Lehmann's bounds on two ¹Ag levels of Li₂H₂⁶⁺ (75° rhombus, R = 1.25 bohr)

Two electrons move in the continuum around fixed nuclei: H(1), Li(1), H(2) and Li(2) go round a rhombus of side R, whose angle at H(1) is 75°, where R = 1.25. In atomic units Ĥ = h₁ + h₂ + 1/r₁₂, with h = −∇²/2 − 1/r_H(1) − 3/r_Li(1) − 1/r_H(2) − 3/r_Li(2). Energies omit the nuclear repulsion, 4·3/1.25 + 9/1.522 + 1/1.983 ≈ 16.018. The point group is D2h, with H(1) at (0.99, 0, 0), Li(1) at (0, 0.76, 0), H(2) at (−0.99, 0, 0) and Li(2) at (0, −0.76, 0). In the sector ¹Ag (totally symmetric), the levels are E₀ ≤ E₁ ≤ …, with each multiplet counted once. Enclose the lowest few together.

Energy bounds are rounded outwards (lower ones and ρ down, upper ones up), and certified gaps are rounded up. The height above E₀ and its percentage come from the printed bounds.

The states of h below −2.79 are counted by the eigenvalues above 1 of its Birman–Schwinger kernel. Expanding that in 1540 Sturmians, with a bound on the rest, shows that eigenvalue number 12 is at most 0.953, so there are only 11: 4×ag + 2×b₂u + b₃u + b₁u + b₁g + b₃g + b₂g. Gaussian orbitals |i⟩ approximate those, and 3×b₃u + 2×b₁u + 4×ag + 2×b₂u + b₁g + b₃g + b₂g more, marked °, allow for correlation. Bounds on their residuals prove h ≥ Σ eᵢ|i⟩⟨i| − 2.79(1 − P), where P projects on all 25. These are the main ones used below, with their radius about the centre of charge, their mean inverse distance from each kind of centre (which shows where they sit) and their e:

orbital | √⟨r²⟩ | ⟨1/r_H(1)⟩ | ⟨1/r_Li(1)⟩ | e
1ag | 0.844 | 0.87 | 1.75 | −8.480
1b₂u | 0.930 | 0.79 | 1.95 | −7.752
2ag | 1.17 | 1.03 | 1.15 | −4.524
3ag | 1.7 | 0.68 | 0.76 | −3.711
2b₂u | 2.0 | 0.53 | 0.73 | −3.175
4ag | 1.7 | 0.70 | 0.65 | −3.006
5ag° | 1.7 | 0.71 | 1.16 | −2.069

Without repulsion a configuration has its bare energy, the sum of its e. A state with an electron outside P is only known to lie above −8.480 − 2.79 = −11.270, a ceiling on every bound from these orbitals. Bazley's projection restores part of the repulsion: by Cauchy–Schwarz, 1/r₁₂ is at least the operator that is (Q r₁₂ Q)⁻¹ on a set Q of configurations and 0 elsewhere, so that replacement lowers every level.

Alone in Q, a configuration is lifted by 1/⟨r₁₂⟩, which is less than its true ⟨1/r₁₂⟩, while the others stay at their bare energies. The lowest few are:

sector | configuration | bare | ⟨r₁₂⟩ | bare + 1/⟨r₁₂⟩ | ⟨1/r₁₂⟩
¹Ag | (1ag)² | −8.480 − 8.480 = −16.960 | 1.078 | −16.03 | 1.29
¹Ag | (1b₂u)² | −7.752 − 7.752 = −15.504 | 1.160 | −14.64 | 1.35
¹Ag | 1ag 2ag | −8.480 − 4.524 = −13.004 | 1.303 | −12.24 | 1.10
¹Ag | 1ag 3ag | −8.480 − 3.711 = −12.191 | 1.712 | −11.61 | 0.819
¹Ag | 1ag 4ag | −8.480 − 3.006 = −11.486 | 1.805 | −10.93 | 0.665
¹Ag | 1b₂u 2b₂u | −7.752 − 3.175 = −10.927 | 2.010 | −10.43 | 0.709
¹Ag | 1ag 5ag° | −8.480 − 2.069 = −10.549 | 1.758 | −9.98 | 0.883

That projection supplies a ρ ≤ Eₙ. Take the lowest n Ritz functions ψ of K correlated Gaussians, with upper bounds λ and residuals r = (Ĥ − λ)ψ. If their matrix of (Ĥ − x)(Ĥ − ρ) has k negative eigenvalues, then at least k levels lie between x and ρ, so Eₙ₋ₖ > x. That is Lehmann's bound. Even with half its kinetic energy, h is certified to stay above −14.2. So with T the electrons' kinetic energy and any s > 0, Ĥ + c ≥ (T + s)/2 for c = 28.4 + s/2. Dividing the product by Ĥ + c gives a weighted bound, in which (ρ + c)μ takes the place of ‖r‖² when x is near λ, for a certified μ ≥ 2⟨r|(T + s)⁻¹|r⟩. For comparison, "one by one" estimates the gap from applying that to single functions from the top down, each taking as its ρ the better of the result for the level above and Bazley's bound on it.

¹Ag has 8·9/2 (ag⊗ag) + 4·5/2 (b₂u⊗b₂u) + 4·5/2 (b₃u⊗b₃u) + 3·4/2 (b₁u⊗b₁u) + 2·3/2 (b₁g⊗b₁g) + 2·3/2 (b₃g⊗b₃g) + 2·3/2 (b₂g⊗b₂g) = 71 configurations. With Q made from the lowest orbitals:

orbitals | size of Q | E₀ ≥ | E₁ ≥ | E₂ ≥
1 | 1 | −16.033 | −15.504 | −13.004
2 | 2 | −15.989 | −14.426 | −13.004
3 | 3 | −15.985 | −14.423 | −13.004
4 | 5 | −15.983 | −14.373 | −12.191
6 | 9 | −15.959 | −14.368 | −12.150
11 | 18 | −15.956 | −14.340 | −12.148
18 | 42 | −15.928 | −14.302 | −12.061
25 | 71 | −15.917 | −14.226 | −12.035

Take n = 2, ρ = −12.035, s = 5 and c = 30.9. In brackets is each Ritz value's gap to its weighted lower bound, with both rounded outwards:

K | λ₀ | λ₁ | seconds
8 | −15.836 (0.503) | −14.045 (1.259) | 0.6
16 | −15.875 (0.101) | −14.101 (0.230) | 1.5
32 | −15.882 (0.020) | −14.111 (0.041) | 4.7
64 | −15.8841 (0.0022) | −14.1132 (0.0049) | 13
128 | −15.88430 (0.00022) | −14.11341 (0.00051) | 46
256 | −15.884314 (0.000026) | −14.113433 (0.000060) | 190

At K = 256, the certified gaps compare with the estimates from the matrix's diagonal alone:

level | ‖r‖²/(ρ − λ) | unweighted gap | μ(ρ + c)/(ρ − λ) | weighted gap | one by one
E₀ | 0.438/3.849314 ≈ 0.11 | 0.12 | 5.06×10⁻⁶·18.865/3.849314 ≈ 2.5×10⁻⁵ | 0.000026 | 4.8×10⁻⁵
E₁ | 0.519/2.078433 ≈ 0.25 | 0.25 | 6.48×10⁻⁶·18.865/2.078433 ≈ 5.9×10⁻⁵ | 0.000060 | 5.9×10⁻⁵

level | leading configurations (uncertified) | best enclosure | height above E₀
E₀ | (1ag)² 90%, (1b₂u)² 9% | [−15.884340, −15.884314] | —
E₁ | (1b₂u)² 87%, (1ag)² 8% | [−14.113493, −14.113433] | [1.770821, 1.770907] (±0.0024%)